One electron in F₃C₂³⁸⁺, with neighbouring nuclei 1.2 bohr apart

Nuclei of charges 6, 6, 9, 9 and 9 are fixed at the two apices and then the waist of a triangular bipyramid with all edges 1.2 bohr. In atomic units and in the continuum, an electron has h = −∇²/2 − Σ Zₖ/rₖ. Bound its lowest level E.

Final and intermediate bounds are rounded outwards (lower ones down, upper ones up), with distances between nuclei rounded down. Gaps come from the printed bounds.

1. The united atom. With kinetic shares 2/13, 2/13, 3/13, 3/13, 3/13, h is an average of atoms of charge 39, so E ≥ −39²/2 = −760.5.

2. A ball around each nucleus. For any vector field F, −∇² ≥ div F − F². Take F outward, of size Z(1 − x²) with x = r/a, in disjoint balls of radius a, and zero outside. In a ball that leaves the potential −W, with W ≤ Z²(1 − x²)²/2 + 2Zx/a + Σ Zₖ/(dₖ − ax), summed over the other nuclei at distances dₖ. That sum is convex, so it lies below its chord. The resulting quartic is convex for x ≥ 0.6, and below that x² − x⁴/2 ≥ 0.82x². Outside the balls the attraction is harmonic, so it peaks on a surface, where it's below W. Hence E ≥ −max W.
Nuclei 1 and 2, a = 0.6: the chord runs from 27/1.2 + 6/1.959 ≤ 25.57 to 27/0.6 + 6/1.359 ≤ 49.42, so
W ≤ 43.57 + 43.85x − 36x² + 18x⁴ ≤ max(43.57 + 0.6·43.85 − 0.36·29.52, 69.42) = 69.42.
Nuclei 3, 4 and 5, a = 0.6: the chord runs from 30/1.2 = 25 to 30/0.6 = 50, so
W ≤ 65.5 + 55x − 81x² + 81x⁴/2 ≤ max(65.5 + 55²/(4·66.42), 80) = 80.
So E ≥ −80.

3. A trial state. Put e^(−s) at nucleus 3, with s = 9r. Its kinetic energy is (1/2)·9², and its potential is 9·v(s), with v = 1/s − (1/s + 1)e^(−2s).
Charge 9 at the centre: v = 1.
Charge 30 at distance 1.2: s = 10.8 and v ≥ 0.092592.
So E ≤ (1/2)·9² − 9·(9 + 30·0.092592) ≤ −65.49.

Result: −80 ≤ E ≤ −65.49. Relative to the trial state's total binding, 65.49, the gaps are 1061% (united atom) and 22.2% (balls). The nuclei repel by 567/1.2 + 36/(1.2√(8/3)) ≥ 490.87, so the total is at least 410.87, above the −81/2 of separated nuclei.

Second case. Nuclei of charges 6, 6, 9, 9 and 9 are fixed at the two apices and then the waist of a triangular bipyramid with all edges 2 bohr.

1. The united atom. As in the last case.

2. A ball around each nucleus.
Nuclei 1 and 2, a = 1: the chord runs from 27/2 + 6/3.265 ≤ 15.34 to 27 + 6/2.265 ≤ 29.65, so
W ≤ 33.34 + 26.31x − 36x² + 18x⁴ ≤ max(33.34 + 26.31²/(4·29.52), 41.65) = 41.65.
Nuclei 3, 4 and 5, a = 1: the chord runs from 30/2 = 15 to 30 = 30, so
W ≤ 55.5 + 33x − 81x² + 81x⁴/2 ≤ max(55.5 + 33²/(4·66.42), 48) ≤ 59.60.
So E ≥ −59.6.

3. A trial state. Put e^(−s) at nucleus 3, with s = 9r. Its kinetic energy is (1/2)·9², and its potential is 9·v(s), with v = 1/s − (1/s + 1)e^(−2s).
Charge 9 at the centre: v = 1.
Charge 30 at distance 2: s = 18 and v ≥ 0.055555.
So E ≤ (1/2)·9² − 9·(9 + 30·0.055555) ≤ −55.49.

Result: −59.6 ≤ E ≤ −55.49. Relative to the trial state's total binding, 55.49, the gaps are 1271% (united atom) and 7.4% (balls). The nuclei repel by 567/2 + 36/(2√(8/3)) ≥ 294.52, so the total is at least 234.92, above the −81/2 of separated nuclei.

Third case. Nuclei of charges 6, 6, 9, 9 and 9 are fixed at the two apices and then the waist of a triangular bipyramid with all edges 3 bohr.

1. The united atom. As in the last case.

2. A ball around each nucleus.
Nuclei 1 and 2, a = 1.5: the chord runs from 27/3 + 6/4.898 ≤ 10.23 to 27/1.5 + 6/3.398 ≤ 19.77, so
W ≤ 28.23 + 17.54x − 36x² + 18x⁴ ≤ max(28.23 + 17.54²/(4·29.52), 27.77) ≤ 30.84.
Nuclei 3, 4 and 5, a = 1.5: the chord runs from 30/3 = 10 to 30/1.5 = 20, so
W ≤ 50.5 + 22x − 81x² + 81x⁴/2 ≤ max(50.5 + 22²/(4·66.42), 32) ≤ 52.33.
So E ≥ −52.33.

3. A trial state. Put e^(−s) at nucleus 3, with s = 9r. Its kinetic energy is (1/2)·9², and its potential is 9·v(s), with v = 1/s − (1/s + 1)e^(−2s).
Charge 9 at the centre: v = 1.
Charge 30 at distance 3: s = 27 and v ≥ 0.037037.
So E ≤ (1/2)·9² − 9·(9 + 30·0.037037) ≤ −50.49.

Result: −52.33 ≤ E ≤ −50.49. Relative to the trial state's total binding, 50.49, the gaps are 1406% (united atom) and 3.6% (balls). The nuclei repel by 567/3 + 36/(3√(8/3)) ≥ 196.34, so the total is at least 144.01, above the −81/2 of separated nuclei.